The saturation field of a spin-½ Heisenberg strip with three sites, one hexagon and one octagon per cell

Each cell n ∈ ℤ has spins aₙ, bₙ and cₙ of length ½ (ħ = 1), and

H = H₀ − h Sᶻ_total, with H₀ = Σₙ [0.75 (aₙ·bₙ + bₙ·aₙ₊₁) − aₙ·cₙ − cₙ·aₙ₊₂].

Bracket h_sat, the least h at which the polarized state is a ground state.

Bounds are rounded outwards (lower ones down, upper ones up), but values after ≈ are rounded to the nearest.

The polarized state has ⟨H₀⟩ = 2 × 0.75 × 1/4 − 2 × 1/4 = −0.125 per cell. A magnon (one spin lowered by a step) of momentum k costs an eigenvalue of h + T, where the Hermitian matrix T has

T_aa = 0.25, T_bb = −0.75, T_cc = 1, T_ab = 0.375 (1 + e^(−ik)), T_ac = −0.5 (1 + e^(−2ik)), T_bc = 0.

With u = cos k, det(h + T) = h³ + 0.5h² − u²h − (9/32)uh − (31/32)h + 0.75u² − (9/32)u − 15/32. This is h(h² + 0.5h − 2.25) at k = 0 and (h − 0.75)(h² + 1.25h − 0.75) at k = π. Over all k, the largest root in h occurs at k = 0. Below it a magnon lowers the energy, so h_sat ≥ h₁ = (−1 + √37)/4 ≈ 1.27069.

For each spin let ν = ½ − Sᶻ and β = S⁺. Then, summing the quadratic form over sites, H = const + β†(h + T)β + V, with

V = Σₙ [0.75 [ν(aₙ)ν(bₙ) + ν(bₙ)ν(aₙ₊₁)] − ν(aₙ)ν(cₙ) − ν(cₙ)ν(aₙ₊₂)].

Magnons attract through ν(aₙ)ν(cₙ) and ν(cₙ)ν(aₙ₊₂), so h₁ might not suffice.

From above, H is the sum of the translates of

K = (3/4) (a₂·b₂ + b₂·a₃) − a₂·c₂ − c₁·a₃ − h[(1/2) (aᶻ₂ + aᶻ₃ + cᶻ₁ + cᶻ₂) + bᶻ₂],

whose polarized state lies below all its states with 1, 2, 3 and 4 magnons beyond h ≈ 1.270691, 0.830, 0.617 and 0.491 respectively (no larger number needs more than the highest of these), so h_sat ≤ 1.27070.

So 1.27069 ≤ h_sat ≤ 1.27070, which is within 0.00001 of h₁.

With coupling g on aₙ·cₙ + cₙ·aₙ₊₂, the cluster a₁…a₃ confirms each h₁ as h_sat to 0.00001:

g | h₁ | reached at
−0.25 | (2 + √13)/4 ≈ 1.4014 | k = 0
−0.5 | (1 + √19)/4 ≈ 1.3397 | k = 0
−1.5 | (−3 + 3√7)/4 ≈ 1.2343 | k = 0
−2 | (−5 + √97)/4 ≈ 1.2122 | k = 0
−3 | (−9 + 3√21)/4 ≈ 1.1869 | k = 0